The best shape of cluster for the attractive Hubbard model on a chain with pentagons and four sites per cell at n = 7/8

Spin-½ electrons move on an infinite one-dimensional lattice with sites A, B, C and D in each cell. Each cell's bonds, with the far end's cell offset in brackets, are of three types:
  α: A–B, B–C
  β: A–D, D–C(1)
  γ: D–D(1)
Coordination numbers are 2 for A, B and C, and 4 for D.

  H = −Σ_bonds t T_ij + Σ_sites U d_i,

with T_ij = Σ_σ (c†_iσ c_jσ + h.c.), n_i = n_i↑ + n_i↓ and d_i = n_i↑ n_i↓. Here t = 1 and U = −4. There are n = 7/8 electrons per site, or 7/2 per cell, and e is the ground-state energy per site.

Which of these clusters of seven sites gives the highest lower bound on e? Sites are named by position, so B1 is site B of cell 1.
  (a) D0 B1 C1 D1 D2 D3 D4
  (b) A0 B0 C0 D0 C1 D1 D2
  (c) A0 B0 D0 B1 C1 D1 D2
  (d) D0 A1 B1 D1 A2 B2 D2
  (e) A0 B0 D0 A1 C1 D1 C2
  (f) D0 A1 B1 D1 B2 C2 D2
  (g) D0 A1 B1 C1 D1 C2 D2
  (h) A0 B0 D0 A1 B1 C1 D1
  (i) A0 D0 A1 B1 C1 D1 C2

Bounds are rounded outwards (lower ones down, upper ones up). Gaps come from the printed numbers.

Averaging a ground state over the lattice's symmetries keeps its energy and gives equivalent terms equal means. The equivalent sites are A ~ C. So if a cluster operator h has the same total coefficient, for each type of term, as one cell of H − μ Σ n_i, then 4e − 3.5μ = ⟨h⟩, which is at least the lowest level λ of h over all sectors of particle number and Sᶻ. Each bound has its own best μ, and a cluster's means refer to a mixture of the lowest states of h with the right density. A cell has two α bonds, two β bonds and one γ bond, so with the sites numbered as listed, equal weights are:
cluster | bonds | shape | weight of a bond (α, β, γ) | of a site (A, B, D)
(a) | α 23, β 13, γ 14 45 56 67 | path | 2, 2, 1/4 | 2, 1, 1/5
(b) | α 12 23, β 14 45, γ 46 67 | tree | 1, 1, 1/2 | 2/3, 1, 1/3
(c) | α 12 45, β 13 35, γ 36 67 | tree | 1, 1, 1/2 | 1, 1/2, 1/3
(d) | α 23 56, β 24 57, γ 14 47 | tree | 1, 1, 1/2 | 1, 1/2, 1/3
(e) | α 12, β 13 35 46 67, γ 36 | tree | 2, 1/2, 1 | 1/2, 1, 1/2
(f) | α 23 56, β 24 46, γ 14 47 | tree | 1, 1, 1/2 | 1, 1/2, 1/3
(g) | α 23 34, β 14 25 56, γ 15 57 | 5-ring, two dangling sites | 1, 2/3, 1/2 | 2/3, 1, 1/3
(h) | α 12 45 56, β 13 36 47, γ 37 | 5-ring, two dangling sites | 2/3, 2/3, 1 | 2/3, 1/2, 1/2
(i) | α 34 45, β 12 25 36 67, γ 26 | 5-ring, two dangling sites | 1, 1/2, 1 | 1/2, 1, 1/2

Upper bounds come from trial states. Uncorrelated sites, filled at random so as to minimize just the on-site terms, have energy −1.75. A BCS state (on-site pair amplitudes up to 0.39) gives e ≤ −2.3005. Matrix-product states of bond dimension 16, 40 and 100 give e ≤ −2.3560, −2.3790 and −2.3813. A gap is the distance from a lower bound to −2.3813, relative to the energy −1.75 + 2.3813 = 0.6313 gained over the uncorrelated sites.

Each bound is at its best μ. N lists the particle numbers in one optimal mixture, with uncertified probabilities.
cluster | equal weights | optimized weights | gap | N | seconds
(a) | −2.7503 | −2.6926 | 49% | 6 (0.80), 7 (0.16), 8 (0.04) | 2
(b) | −2.6976 | −2.5555 | 28% | 6 (0.916), 8 (0.024), 9 (0.056), others (0.004) | 2
(c) | −2.6769 | −2.6249 | 39% | 6 (0.84), 7 (0.12), 8 (0.04) | 1
(d) | −2.6806 | −2.6304 | 39% | 6 (0.92), 7 (0.08) | 2
(e) | −2.8865 | −2.6670 | 45% | 4 (0.108), 6 (0.891), others (0.001) | 1
(f) | −2.6481 | −2.5817 | 32% | 6 (0.98), 8 (0.02) | 1
(g) | −2.5703 | −2.4360 | 8.7% | 5 (0.10), 6 (0.74), 8 (0.16) | 2
(h) | −2.5582 | −2.5055 | 20% | 6 (0.79), 7 (0.10), 8 (0.11) | 2
(i) | −2.5895 | −2.4986 | 19% | 4 (0.07), 6 (0.93) | 0.9

Cluster (g) is best after optimization, while with equal weights (h) is best. Here a cluster with more bonds always gives the better optimized bound. Reweighting helps (e) most, by 0.2195.

The weights of (a), at μ = −2.33, round to
  h = −2 T_23 − 2 T_13 − 0.71 T_14 − 0.23 T_45 − 0.06 T_56 − 8 d_3 − 4 d_2 − 3.01 d_1 − 0.75 d_4 − 0.26 d_5 + 0.02 d_6 + 4.66 n_3 + 2.33 n_2 + 1.65 n_1 + 0.54 n_4 + 0.13 n_5 + 0.01 n_6.
With 0, 1, 2, … electrons the lowest levels are about 0.00, −0.27, −2.34, −2.39, −2.619, −2.619, −2.619, −2.616, −2.614, −2.55, −2.50, −1.76, −1.54, 1.86, 2.64. The proved minimum gives e ≥ [−2.6186 − 2.33 × 3.5]/4 = −2.6934. A separate certificate, not shown, has less rounded coefficients, and its own minimum over all particle numbers gives −2.6926.

The weights of (i), at μ = −2.26, round to
  h = −2(T_34 + T_45)/2 − 0.36(T_12 + T_67)/2 − 1.64(T_25 + T_36)/2 − T_26 − 0.13(d_1 + d_7)/2 − 7.87(d_3 + d_5)/2 − 4 d_4 − 4(d_2 + d_6)/2 + 0.12(n_1 + n_7)/2 + 4.4(n_3 + n_5)/2 + 2.26 n_4 + 2.26(n_2 + n_6)/2.
The levels are about 0.00, −0.33, −1.57, −1.54, −2.087, −2.055, −2.084, −2.01, −2.01, −1.92, −1.90, −0.38, 0.01, 1.58, 2.08. The proved minimum gives e ≥ [−2.0873 − 2.26 × 3.5]/4 ≥ −2.4994. A separate certificate with less rounded coefficients gives −2.4986.

For (g), at μ = −2.28, h is the sum over rows of the coefficient times the average of the operators.
operators | equal share | mean at equal shares (uncertified) | optimized coefficient, rounded
T_ij on α bonds, total −2:
  T_23 | 1/2 | 1.30 | −1.04
  T_34 | 1/2 | 0.97 | −0.96
T_ij on β bonds, total −2:
  T_14 | 1/3 | 1.33 | −0.52
  T_25 | 1/3 | 0.75 | −1.1
  T_56 | 1/3 | 1.00 | −0.38
T_ij on γ bonds, total −1:
  T_15 | 1/2 | 0.73 | −0.6
  T_57 | 1/2 | 0.94 | −0.4
d_i on A and C, total −8:
  d_2 | 1/3 | 0.39 | −4.51
  d_4 | 1/3 | 0.40 | −3.4
  d_6 | 1/3 | 0.07 | −0.09
d_i on D, total −4:
  d_1 | 1/3 | 0.41 | 0.06
  d_5 | 1/3 | 0.45 | −4.11
  d_7 | 1/3 | 0.05 | 0.05
n_i on A and C, total 4.56:
  n_2 | 1/3 | 1.03 | 2.55
  n_4 | 1/3 | 1.06 | 1.96
  n_6 | 1/3 | 0.28 | 0.05
n_i on D, total 2.28:
  n_1 | 1/3 | 1.09 | 0.1
  n_5 | 1/3 | 1.25 | 2.21
  n_7 | 1/3 | 0.22 | −0.03
The terms that leave no choice add −4 d_3 + 2.28 n_3.
The levels are about 0.00, −0.37, −1.28, −1.35, −1.763, −1.766, −1.765, −1.761, −1.761, −1.59, −1.50, −0.41, 0.16, 1.69, 2.24. The proved minimum gives e ≥ [−1.7658 − 2.28 × 3.5]/4 ≥ −2.4365. A separate certificate with less rounded coefficients gives −2.4360. Equal weights let ⟨n_5⟩ exceed ⟨n_7⟩ by 1.03, and the optimum brings both to about 1.00.

The gap 0.0547 of (g) splits among the terms of H by the difference of their uncertified means:
term | coefficient per site | mean in the bound | in the best trial state | part of the gap
T_ij on α bonds | −0.5 | 0.9789 | 0.9655 | 0.007
T_ij on β bonds | −0.5 | 0.7949 | 0.7756 | 0.010
T_ij on γ bonds | −0.25 | 0.8848 | 0.6840 | 0.050
d_i on A and C | −2 | 0.2627 | 0.2647 | −0.004
d_i on B | −1 | 0.4316 | 0.4333 | −0.002
d_i on D | −1 | 0.3709 | 0.3772 | −0.006

Two shapes can share H, each adding its own λ. Pairing (g) with (a), (b), (c), (d), (e), (f), (h) or (i) gains nothing at this precision.

Result: −2.4360 ≤ e ≤ −2.3813, a gap of 8.7%. The lower bound comes from the separate certificate for cluster (g). The best mean-field energy found, −2.3005, is too high by 0.0808 to 0.1355.

With U set to zero, the optimized bounds become (a) −1.6930, (b) −1.5224, (c) −1.6187, (d) −1.6324, (e) −1.6464, (f) −1.5638, (g) −1.3611, (h) −1.3879 and (i) −1.3879, so the lead is unchanged.